Frustrating spins 1 on a fan of 6 triangles

All 8 sites have spin s = 1. H = Σ J Sᵢ·Sⱼ over 13 bonds:
J = 4 on 1–2, 6–7
J = 1 on 2–8, 3–8, 4–8, 5–8, 6–8
J = x on 1–8, 2–3, 3–4, 4–5, 5–6, 7–8
As x rises from 0, bound the first point x* at which the ground state's total spin changes.

Bounds are rounded outwards (lower ones down, upper ones up), and the intercepts and slopes of the states' lines are rounded up. Percentages come from the printed bounds.

Write H = A + xB. For x ≤ 0, Lieb–Mattis applies to the sublattices {1,7,8} and {2…6}, of spins 3×1 = 3 and 5×1 = 5, so S = 2. Let E be the lowest energy with S = 2, and F that of the other 8 sectors. Certified diagonalization (<0.1 s) gives, at x = 0:
S | multiplets | energy ≥ | slope ⟨B⟩ ≤
0 | 91 | −18.555 | −1.269
1 | 232 | −19.519 | 0.588
2 | 280 | −20.493 | 3.615
3 | 238 | −18.099 | 3.860
4 | 154 | −14.736 | 4.155
5 | 76 | −10.129 | 4.503
The 3 sectors left out have energy ≥ −4.376.

Split B into solvable pieces, with S(…) summing spins:
  S₃·S(2,4) ≥ −1×(2 + 1) = −3; likewise S₅·S(4,6)
  S₈·S(1,7) ≥ −1×(2 + 1) = −3
So B ≥ −2×3 − 3 = −9. By Weyl, F ≥ −19.519 − 9x while E's state at x = 0 gives E ≤ −20.492 + 3.615x, so x* ≥ 0.973/12.615 ≥ 0.0771.

E and F are concave, so they lie above their chords and below their states' lines ⟨A⟩ + x⟨B⟩. The spin holds while one of E's lines is under F's chords, and has changed once one of F's lines is under E's chords. A coarse scan first finds the spin changed at x = 0.5, so start there.
x = 0.5: E ≥ −19.099 with line −19.986 + 1.776x, and F ≥ −19.611 (S = 1) with line −19.061 − 1.097x.
  −20.492 + 3.615x minus F's chord is −0.973 at 0 and 0.9265 at 0.5, so x* ≥ 0.5×0.973/1.8995 ≥ 0.25.
  −19.061 − 1.097x minus E's chord is 1.432 at 0 and −0.5105 at 0.5, so x* ≤ 0.5×1.432/1.9425 ≤ 0.37.
x = 0.3: E ≥ −19.544 with line −20.337 + 2.647x, and F ≥ −19.471 (S = 1) with line −19.375 − 0.318x.
  [0, 0.3] is safe: at worst, at 0.3, −19.542 < −19.471.
  −20.337 + 2.647x minus F's chord is −0.0719 at 0.3 and 0.5975 at 0.5, so x* ≥ 0.3 + 0.2×0.0719/0.6694 ≥ 0.3214.
  −19.375 − 0.318x minus E's chord is 0.0736 at 0.3 and −0.435 at 0.5, so x* ≤ 0.3 + 0.2×0.0736/0.5086 ≤ 0.3290.
x = 0.333: E ≥ −19.4586 with line −20.2961 + 2.5154x, and F ≥ −19.4834 (S = 1) with line −19.3377 − 0.437x.
  −20.2961 + 2.5154x minus F's chord is −0.07048 at 0.3 and 0.0249282 at 0.333, so x* ≥ 0.3 + 0.033×0.07048/0.0954082 ≥ 0.3243.
  −19.3377 − 0.437x minus E's chord is 0.0752 at 0.3 and −0.024621 at 0.333, so x* ≤ 0.3 + 0.033×0.0752/0.099821 ≤ 0.3249.

So 0.3243 ≤ x* ≤ 0.3249. The width is 0.19% of the lower end, and Weyl's bound reached 24% of that end. To first order in x, S = 1 would cross at (−19.519 + 20.493)/(3.615 − 0.588) ≈ 0.322. Classical spins start to cant near 0.267. Further diagonalization finds a ground state with S = 1 at x = 0.326 and 0.5; S = 0 at x = 1, 1.5, 2, 3, 5 and 10.